Replacing the long-range repulsion in an acyclic C₁₂H₁₄ hydrocarbon by a short-range lower bound

The molecule is C₁₂H₁₄, with the SMILES C=CC=CC=CC=C(C=C)C=C. Its 12 carbons, numbered in that order, have one π orbital each, and the 11 bonds are 1–2–…–10, 11–12 and 8–11. The Hamiltonian is H = −Σ tᵢⱼhᵢⱼ + U Σ nᵢ↑nᵢ↓ + Σ Vᵢⱼ(nᵢ − 1)(nⱼ − 1), where hᵢⱼ = Σσ (c†ᵢσ cⱼσ + h.c.) hops along a bond. The hopping tᵢⱼ is 2.2 eV on 2–3, 4–5, 6–7, 8–9 and 8–11, and 2.6 eV on the other bonds, with U = 11.26 eV. The geometry is idealized as flat, with bonds of 1.4 Å and 120° angles; 1–2–3–4, 2–3–4–5, 3–4–5–6, 4–5–6–7, 5–6–7–8, 6–7–8–9, 11–8–9–10 and 7–8–11–12 are trans. The last sum has each pair of atoms once. At r Å apart, Vᵢⱼ is Ohno's form U/√(1 + (Ur/14.4)²) rounded to 0.01 eV, which at the shortest distances gives 7.59 eV at 1.40 Å, 5.25 eV at 2.425 Å and 4.68 eV at 2.80 Å.

E₀ is the lowest energy of this finite Pariser–Parr–Pople model with 12 π electrons. How much of the repulsion can a short-range model keep, while staying below it as an operator?

Bounds are rounded outwards (lower ones down, upper ones up), and the uniform repulsion W is rounded down. Errors come from the printed numbers.

Up to one-body terms the repulsion is ½Σᵢⱼ Vᵢⱼnᵢnⱼ, with Vᵢᵢ = U. Some of its rows are:
atom 1: 11.26, 7.59, 5.25, 3.67, 2.87, 2.31, 1.95, 1.67, 1.47, 1.46, 1.63, 1.42
atom 2: 7.59, 11.26, 7.59, 5.25, 3.67, 2.87, 2.31, 1.95, 1.67, 1.63, 1.92, 1.63
atom 3: 5.25, 7.59, 11.26, 7.59, 5.25, 3.67, 2.87, 2.31, 1.95, 1.92, 2.20, 1.82
atom 4: 3.67, 5.25, 7.59, 11.26, 7.59, 5.25, 3.67, 2.87, 2.31, 2.20, 2.77, 2.20
atom 5: 2.87, 3.67, 5.25, 7.59, 11.26, 7.59, 5.25, 3.67, 2.87, 2.77, 3.28, 2.51
atom 6: 2.31, 2.87, 3.67, 5.25, 7.59, 11.26, 7.59, 5.25, 3.67, 3.28, 4.68, 3.28

Put xᵢ = nᵢ − 1, so that Σxᵢ = 0; all eigenvalues below are on such neutral vectors. If V − W is positive semidefinite on them, dropping ½x·(V − W)x can only lower the energy. This is Onsager's argument, and it leaves the repulsion W and a one-body potential. The simpler model's ground state, tried in the full H, also gives an upper bound. A uniform on-site W can be as large as V's least eigenvalue, 1.875 eV, whose charge pattern is (0.01, −0.01, 0.01, 0.01, −0.09, 0.25, −0.40, 0.64, −0.38, 0.17, −0.39, 0.17). With W = 1.87 eV, the dropped term's mean in H's numerical ground state is spread over V's eigenvectors as follows.

eigenvalue v | ⟨x²⟩ along it | ½(v − 1.87)⟨x²⟩
1.875 | 0.7047 | 0.002
2.439 | 0.6741 | 0.192
2.628 | 0.5694 | 0.216
3.251 | 0.4760 | 0.329
3.339 | 0.6356 | 0.467
4.210 | 0.5360 | 0.627
5.768 | 0.2965 | 0.578
8.050 | 0.1893 | 0.585
10.658 | 0.0620 | 0.272
13.737 | 0.1006 | 0.597
24.555 | 0.0351 | 0.398

A small semidefinite program then chooses, for each of three ranges, a W that is positive semidefinite on neutral vectors and makes that mean nearly least, and V − W ⪰ 0 is checked exactly after rounding. The table has each entry where some W isn't 0.

atom or pair | V | W on-site | W up to one bond | W up to two bonds
1 | 11.26 | 5.96 | 6.25 | 8.90
2 | 11.26 | 0.31 | 4.41 | 7.29
3 | 11.26 | 3.53 | 2.82 | 6.49
4 | 11.26 | 1.66 | 3.76 | 4.93
5 | 11.26 | 2.81 | 3.37 | 6.21
6 | 11.26 | 1.78 | 3.11 | 5.25
7 | 11.26 | 2.26 | 4.13 | 5.31
8 | 11.26 | 1.38 | 3.72 | 5.92
9 | 11.26 | 0.72 | 4.78 | 5.30
10 | 11.26 | 4.67 | 5.84 | 6.33
11 | 11.26 | 0.77 | 3.66 | 4.41
12 | 11.26 | 5.07 | 5.63 | 5.97
1–2 | 7.59 | 0 | 1.95 | 4.58
2–3 | 7.59 | 0 | 0.74 | 3.38
3–4 | 7.59 | 0 | 0.34 | 2.19
4–5 | 7.59 | 0 | 1.14 | 2.34
5–6 | 7.59 | 0 | 0.26 | 2.59
6–7 | 7.59 | 0 | 1.03 | 2.19
7–8 | 7.59 | 0 | 0.92 | 2.15
8–9 | 7.59 | 0 | 1.30 | 2.41
8–11 | 7.59 | 0 | 0.88 | 2.46
9–10 | 7.59 | 0 | 1.89 | 2.48
11–12 | 7.59 | 0 | 1.31 | 1.86
1–3 | 5.25 | 0 | 0 | 1.97
2–4 | 5.25 | 0 | 0 | 0.56
3–5 | 5.25 | 0 | 0 | 0.90
4–6 | 5.25 | 0 | 0 | 0.55
5–7 | 5.25 | 0 | 0 | 0.87
6–8 | 5.25 | 0 | 0 | 0.54
7–9 | 5.25 | 0 | 0 | 0.26
7–11 | 5.25 | 0 | 0 | 0.47
8–10 | 5.25 | 0 | 0 | 0.63
8–12 | 5.25 | 0 | 0 | 1.08
9–11 | 5.25 | 0 | 0 | 0.08

Each interacting model's energy is certified by Barta's inequality in Lieb's cone of spin-reflection-positive states, in about 3.8 s. The best determinant found, which breaks spin symmetry with |n↑ − n↓| up to 0.27, gives −23.705 eV, which is 1.914 eV above the last row's upper bound. Errors are measured from that bound, as shares of this correlation energy.

W | largest eigenvalue of V − W | dropped term's mean in H's state | Σ⟨nᵢ↑nᵢ↓⟩ in the simpler model | E₀ ≥ | E₀ ≤ | lower bound's error
none (Hartree) | 24.56 | 8.263 | 3.00 | −35.895 | −23.339 | 537%
uniform on-site | 22.69 | 4.263 | 2.60 | −30.657 | −24.583 | 263%
on-site | 22.22 | 2.909 | 2.42 | −29.074 | −24.839 | 181%
up to one bond | 18.30 | 1.492 | 2.31 | −27.327 | −25.320 | 89%
up to two bonds | 12.46 | 0.820 | 2.23 | −26.500 | −25.546 | 46%
all of V | 0.00 | 0.000 | 2.14 | −25.620 | −25.619 | –

Cutting V off in the fluctuations x, while keeping the one-body potential, isn't safe. Taking U alone or U and the bonds' Vᵢⱼ as W leaves least eigenvalues of −9.39 and −10.03 eV in V − W, and gives energies of about −14.741 and −30.335 eV, the first of which is above E₀.